Anderson's cluster bound for the transverse-field Ising model on the infinite chain

Each site is bonded to its two nearest neighbours. With Pauli matrices, H = Σ J ZᵢZⱼ − Σ h Xᵢ. Enclose the ground-state energy per site, e₀, for
  (a) J = −1; h = 2
  (b) J = −1; h = 3
  (c) J = −1; h = 1

Bounds are rounded outwards (lower ones down, upper ones up). Percentages come from the rounded numbers as printed.

(a) The lattice contains an open chain of three sites, with bonds 1–2, 2–3. Let K be the same model on this cluster, with J = −2; h = 6 on site 2 and 1 elsewhere. Its couplings total ΣJ = −4, Σh = 8, which is what H has for 4 sites, counting half of each bond at a site. The lattice's symmetries reach every site and every bond, so all copies of K add up to a multiple of H. Hence e₀ is at least K's lowest level divided by that number of sites.

No off-diagonal element is positive, so by Perron–Frobenius some ground state is nonnegative and has every symmetry. Up to the site permutation (1 3), and flipping all spins, the amplitudes (with their weights) are ψ₁ on ↑↑↑ (2), ψ₂ on ↓↑↑ (4), ψ₃ on ↑↓↑ (2). The weight w counts the configurations that share an amplitude. K is symmetric for the squared norm Σ wψ², and ⟨K⟩ = Σ wψ(Kψ)/Σ wψ². On the amplitudes, K acts as
  (Kψ)₁ = −4ψ₁ − 2ψ₂ − 6ψ₃
  (Kψ)₂ = −ψ₁ − 6ψ₂ − ψ₃
  (Kψ)₃ = −6ψ₁ − 2ψ₂ + 4ψ₃
For any positive ψ, the lowest level is a weighted average of the entry-by-entry ratios Kψ/ψ, as the overlap of ψ with that nonnegative ground state shows. So the least ratio is a lower bound (Barta). ψ = (35, 21, 20) gives Kψ = (−302, −181, −172), so e₀ ≥ (−302/35)/4 = −151/70 ≥ −2.1572.

For an upper bound, give every site the unnormalized amplitudes (1, 1) on ↑, ↓, with ⟨Z⟩ = 0 and ⟨X⟩ = 1. With 1 bond per site, e₀ ≤ −2.

Hence −2.1572 ≤ e₀ ≤ −2, a gap of 7.9% of the trial energy's depth below the spectrum's mean (at 0).

(b) The lattice contains an open chain of three sites, with bonds 1–2, 2–3. Let K be the same model on this cluster, with J = −1; h = 4 on site 2 and 1 elsewhere. Its couplings total ΣJ = −2, Σh = 6, which is what H has for 2 sites.

Now
  (Kψ)₁ = −2ψ₁ − 2ψ₂ − 4ψ₃
  (Kψ)₂ = −ψ₁ − 4ψ₂ − ψ₃
  (Kψ)₃ = −4ψ₁ − 2ψ₂ + 2ψ₃
ψ = (58, 44, 39) gives Kψ = (−360, −273, −242), so e₀ ≥ (−180/29)/2 = −90/29 ≥ −3.1035.

For an upper bound, give every site the unnormalized amplitudes (1, 1) on ↑, ↓, with ⟨Z⟩ = 0 and ⟨X⟩ = 1. With 1 bond per site, e₀ ≤ −3.

Hence −3.1035 ≤ e₀ ≤ −3, a gap of 3.5% of the trial energy's depth below the spectrum's mean (at 0).

(c) The lattice contains an open chain of five sites, with bonds 1–2, 2–3, 3–4, 4–5. Let K be the same model on this cluster, with J = −2; h = 1 on sites 1, 5 and 2 elsewhere. Its couplings total ΣJ = −8, Σh = 8, which is what H has for 8 sites.

Up to the site permutation (1 5)(2 4), and flipping all spins, the amplitudes (with their weights) are ψ₁ on ↑↑↑↑↑ (2), ψ₂ on ↓↑↑↑↑ (4), ψ₃ on ↑↓↑↑↑ (4), ψ₄ on ↑↑↓↑↑ (2), ψ₅ on ↓↓↑↑↑ (4), ψ₆ on ↓↑↓↑↑ (4), ψ₇ on ↓↑↑↓↑ (4), ψ₈ on ↓↑↑↑↓ (2), ψ₉ on ↑↓↓↑↑ (4), ψ₁₀ on ↑↓↑↓↑ (2). Now
  (Kψ)₁ = −8ψ₁ − 2ψ₂ − 4ψ₃ − 2ψ₄
  (Kψ)₂ = −ψ₁ − 4ψ₂ − 2ψ₅ − 2ψ₆ − 2ψ₇ − ψ₈
  (Kψ)₃ = −2ψ₁ − ψ₅ − ψ₇ − 2ψ₉ − 2ψ₁₀
  (Kψ)₄ = −2ψ₁ − 2ψ₆ − 4ψ₉
  (Kψ)₅ = −2ψ₂ − ψ₃ − 6ψ₅ − 2ψ₆ − ψ₉
  (Kψ)₆ = −2ψ₂ − ψ₄ − 2ψ₅ + 4ψ₆ − 2ψ₇ − ψ₁₀
  (Kψ)₇ = −2ψ₂ − ψ₃ − 2ψ₆ + 2ψ₇ − ψ₉
  (Kψ)₈ = −2ψ₂ − 4ψ₉ − 2ψ₁₀
  (Kψ)₉ = −2ψ₃ − 2ψ₄ − ψ₅ − ψ₇ − 2ψ₈
  (Kψ)₁₀ = −4ψ₃ − 2ψ₆ − 2ψ₈ + 8ψ₁₀
ψ = (89, 33, 26, 26, 31, 13, 11, 15, 17, 9) gives Kψ = (−934, −346, −272, −272, −321, −133, −113, −152, −176, −88), so e₀ ≥ (−934/89)/8 = −467/356 ≥ −1.3118.

For an upper bound, give every site the unnormalized amplitudes (7, 2) on ↑, ↓, with ⟨Z⟩ = 45/53 and ⟨X⟩ = 28/53. With 1 bond per site, e₀ ≤ −(45/53)·(45/53) − 28/53 = −3509/2809 ≤ −1.2491.

Hence −1.3118 ≤ e₀ ≤ −1.2491, a gap of 5.0% of the trial energy's depth below the spectrum's mean (at 0).